29 + 2 unequal charges on the sphere S⁴ with the logarithmic repulsion −ln r

31 classical particles lie on the unit sphere in ℝ⁵: 29 of kind A with charge q = 1 and 2 of kind B with charge q = 10. A pair at chord distance r has the energy qq′ times −ln r. Enclose the lowest total energy E₀.

Bounds are rounded outwards (lower ones down, upper ones up). Unless stated otherwise, gaps come from the printed bounds.

With t = x·y = 1 − r²/2, two unit charges have f(t) = −½ ln(2 − 2t). The zonal polynomials of S⁴ are P₁ = t, P₂ = (5t² − 1)/4, P₃ = (7t³ − 3t)/4, P₄ = (21t⁴ − 14t² + 1)/8, … By the addition theorem, Σ_ij z_i z_j P_k(t_ij) ≥ 0 for any weights z.

First take z = q. Then any h = Σ c_k P_k ≤ f with c₁, c₂, … ≥ 0 gives E₀ ≥ [2401c₀ − 229h(1)]/2, as Σq = 49 and Σq² = 229. That is the Delsarte–Yudin problem for M = 2401/229 ≈ 10.485 equal particles. If their low multipoles vanished, a particle's partners would have Σ t^j = M⟨t^j⟩ − 1, with the uniform average ⟨t^j⟩, that is −1, 1.0969, −1, −0.1013, … The best h of degree m touches f at the nodes t of their Gauss or Radau rule, with weights w, and proves 114.5 Σ w f. The table uses the unrounded t and w.
m | t (w) | f(t) | lower bound
1 | −0.105 (9.48) | −0.3967 | −430.9
2 | −1 (1.1), 0.011 (8.39) | −0.6931, −0.3408 | −414.4
3 | −0.916 (1.3), 0.024 (8.18) | −0.6716, −0.3346 | −413.7

A single h touches f at the same t for all pairs, whatever their charges. Instead give pairs of the kinds a and b their own h_ab = c_ab + Σ G_k[a, b] P_k ≤ f. If the matrices G_k are positive semidefinite, each multipole term T_k = ½ Σ_ij q_i q_j G_k[a_i, a_j] P_k(t_ij) is nonnegative, and E is a constant plus Σ_pairs qq′(f − h_ab) + Σ T_k. A certificate of degree 4, checked in interval arithmetic, is
h_AA = −0.28545 + 0.5971 P₁ + 0.2806 P₂ + 0.1454 P₃ + 0.0542 P₄
h_AB = −0.31479 + 0.4894 P₁ + 0.1194 P₂ − 0.0048 P₃ − 0.0171 P₄
h_BB = −0.35139 + 0.4012 P₁ + 0.0509 P₂ + 0.0002 P₃ + 0.0054 P₄
The G_k pass an exact positivity test, with determinants 4.4×10⁻⁵, 2.6×10⁻⁵, 6.0×10⁻⁶, 2.7×10⁻⁷. The constant is qq′c_ab for each pair, less ½q² Σ_k G_k[a, a] for each particle:
E₀ ≥ 406 × (−0.28545) + 580 × (−0.31479) + 100 × (−0.35139) − 14.5 × 1.0773 − 100 × 0.4577 = −395.00075.

Semidefinite programs give the best certificates. The middle columns are the dual optimum's nearest shell with at least 0.05 partners, as t (partners), and are uncertified.
degree | A around A | A around B | B around B | lower bound | seconds
1 | 0.057 (28) | −0.16 (29) | −0.428 (1) | −425.4 | 0.04
2 | 0.276 (22.81) | −0.124 (29) | −0.576 (1) | −405.8 | 0.08
4 | 0.517 (12.88) | −0.062 (24.78) | −0.425 (1) | −394.95 | 0.2
5 | 0.55 (10.95) | −0.045 (23.65) | −0.409 (1) | −394.284 | 0.2
6 | 0.549 (10.94) | −0.039 (23.29) | −0.408 (1) | −394.259 | 0.2
10 | 0.549 (10.93) | −0.039 (23.29) | −0.408 (1) | −394.258 | 0.3
18 | 0.549 (10.93) | −0.039 (23.29) | −0.408 (1) | −394.258 | 0.6

The best of 800 numerical descents has its nearest pairs in these ranges (up to four in a row).
pairs | t (partners) | energy of all such pairs
A around A | 0.66 to −0.5 (24.69), −0.56 to −0.89 (3.24), −1 (0.07) | −103.882
A around B | 0.03 to −0.09 (23), −0.63 to −0.68 (6) | −237.147
B around B | −0.44 (1) | −52.850
So −394.258 ≤ E₀ ≤ −393.879. Relative to the correlation energy (the 93.62 saved over random positions), the gap is 21% with a single h of degree 3, and with matrices 34% at degree 1, 13% at 2, 1.1% at 4, 0.43% at 5, 0.41% at 6, 0.40% at 10 and 0.40% at 18.

From unrounded values, the last gap comes from f − h on AA pairs (26%), T₆ (21%), T₅ (19%), T₄ (16%) and other terms, each no larger (18% in all). In the degree-18 certificate, the top eigenvectors of G₁, G₂, …, times the charges, weight a B 8.15, 4.02, −0.34, −2.4, −0.34 times as much as an A, against the charge ratio 10.